Free energy of a sixteen-vertex model on the square lattice

Each edge of the infinite square lattice is empty (0) or carries a bond (1). A vertex has Boltzmann weight 3 with no bond or two bonds at a right angle; 1 with three bonds or four bonds; and is otherwise forbidden. Bound κ = lim Z^(1/N), where Z sums these weights on a rectangle of N vertices, with the outgoing edges free. The free energy per vertex is −kT ln κ.

Bounds are rounded outwards (lower ones down, upper ones up), and the gaps between them come from the printed numbers.

Let λₙ and μₙ be the growth factors of Z per row on an open strip and on a cylinder, with rows of n vertices. Building Z column by column instead uses a matrix S that is symmetric, because the weights are mirror symmetric. Rayleigh's principle for S, with half of a strip as trial vector, gives κ^(n−m) ≥ λₙ/λₘ for even m < n, and tr Sⁿ gives κⁿ ≤ μₙ for even n (Calkin–Wilf).

Each growth factor is the top eigenvalue of a transfer matrix T, in which a row stands for the n edges that lead to the next. Rows equivalent under spatial symmetry form one class. Entry (i, j) sums the weights of all rows of class j that can follow one of class i. Rows that are forbidden, or that nothing can follow, are left out.

With no vertices a row is one free edge, so λ₀ = 2.
Strip of 1, on 0, 1: T = [3 7; 7 3], so λ₁ = 10.
Strip of 2, on 00, 01, 11: T = [9 18 25; 9 28 11; 25 22 5] has the characteristic factor x³ − 42x² − 592x + 9328, so λ₂ ≈ 50.100.
Cylinder of 2, joined both ways round, on 00, 01, 11: T = [9 0 19; 0 19 7; 19 14 3] has the characteristic factor x³ − 31x² − 204x + 7228, so μ₂ ≈ 29.662.
Strip of 3, on 000, 001, 010, 011, 101, 111: T = [27 54 0 72 27 88; 27 36 36 106 9 38; 0 72 0 24 88 40; 36 106 12 46 38 18; 27 18 88 76 3 16; 88 76 40 36 16 8] maps (5, 5, 4, 5, 4, 5) to (1313, 1215, 1032, 1230, 1049, 1264), so 1215/5 ≤ λ₃ ≤ 1313/5. Numerically, λ₃ ≈ 251.13.
Cylinder of 3, on 000, 001, 011, 111: T = [27 0 81 28; 0 54 46 16; 27 46 35 8; 28 48 24 4] maps (48, 39, 41, 37) to (5653, 4584, 4821, 4348), so 4348/37 ≤ μ₃ ≤ 5653/48. Numerically, μ₃ ≈ 117.59.
Strip of 4, on 0000, 0001, 0010, 0011, 0101, 0110, 0111, 1001, 1011, 1111: T = [81 162 0 216 0 81 234 81 216 313; 81 108 108 162 108 117 358 27 90 137; 0 108 81 153 117 27 102 108 349 139; 108 162 153 331 81 63 166 54 155 63; 0 108 117 81 313 39 154 36 149 59; 81 234 54 126 78 9 42 313 278 65; 117 358 102 166 154 21 74 137 122 29; 81 54 216 108 72 313 274 9 36 61; 108 90 349 155 149 139 122 18 67 27; 313 274 278 126 118 65 58 61 54 13] maps (54, 49, 44, 51, 37, 48, 48, 46, 45, 52) to (68170, 61892, 55081, 64107, 46845, 60264, 60372, 58078, 56791, 65168), so 55081/44 ≤ λ₄ ≤ 46845/37. Numerically, λ₄ ≈ 1259.0.
Cylinder of 4, on 0000, 0001, 0011, 0101, 0111, 1111: T = [81 0 324 0 108 199; 0 162 108 27 244 79; 81 108 262 18 176 35; 0 54 36 199 164 31; 27 244 176 82 104 15; 199 316 140 62 60 7] maps (8, 6, 7, 4, 6, 8) to (5156, 3932, 4538, 2604, 3984, 5132), so 5132/8 ≤ μ₄ ≤ 3984/6. Numerically, μ₄ ≈ 652.57.

Each eigenvalue lies between a Rayleigh quotient and the largest ratio (Tv)ᵢ/vᵢ of a positive vector (Collatz–Wielandt), and what follows uses those enclosures unrounded, or the exact values. The table skips some odd n, takes the best m, and gives the least gap so far in ln κ over the estimated entropy, Δ ≈ 0.783 per vertex.
n | m | κ ≥ | κ ≤ | gap/Δ | time
1 | 0 | 5.0000 | – | – | <0.01 s
2 | 0 | 5.0049 | 5.4464 | 11% | <0.01 s
3 | 2 | 5.0126 | – | 11% | <0.01 s
4 | 2 | 5.0130 | 5.0543 | 1.0% | <0.01 s
5 | 4 | 5.0136 | – | 1.0% | <0.01 s
6 | 4 | 5.0137 | 5.0193 | 0.14% | <0.01 s
8 | 6 | 5.01379 | 5.01473 | 0.024% | <0.01 s
10 | 8 | 5.01380 | 5.01399 | 0.0048% | 0.01 s
12 | 10 | 5.013803 | 5.013842 | 0.00099% | 0.04 s
14 | 12 | 5.0138035 | 5.0138123 | 0.00022% | 0.2 s
16 | 14 | 5.0138035 | 5.0138057 | 5.6×10⁻⁵% | 0.7 s

Parity matters here: μ₃^(1/3) = 4.899 is below κ.

Altogether 1.61219480 ≤ ln κ ≤ 1.61219525. With all weights raised to the powers 1 ∓ 0.002, μ₁₆ gives κ ≤ 5.0055050 and κ ≤ 5.0221269. As ln κ is convex in that power, chords to κ ≥ 5.0138035 bound its slope, the mean log weight per vertex: 0.8282 ≤ ⟨ln w⟩ ≤ 0.8294. So the entropy has 0.7827 ≤ ln κ − ⟨ln w⟩ ≤ 0.7840.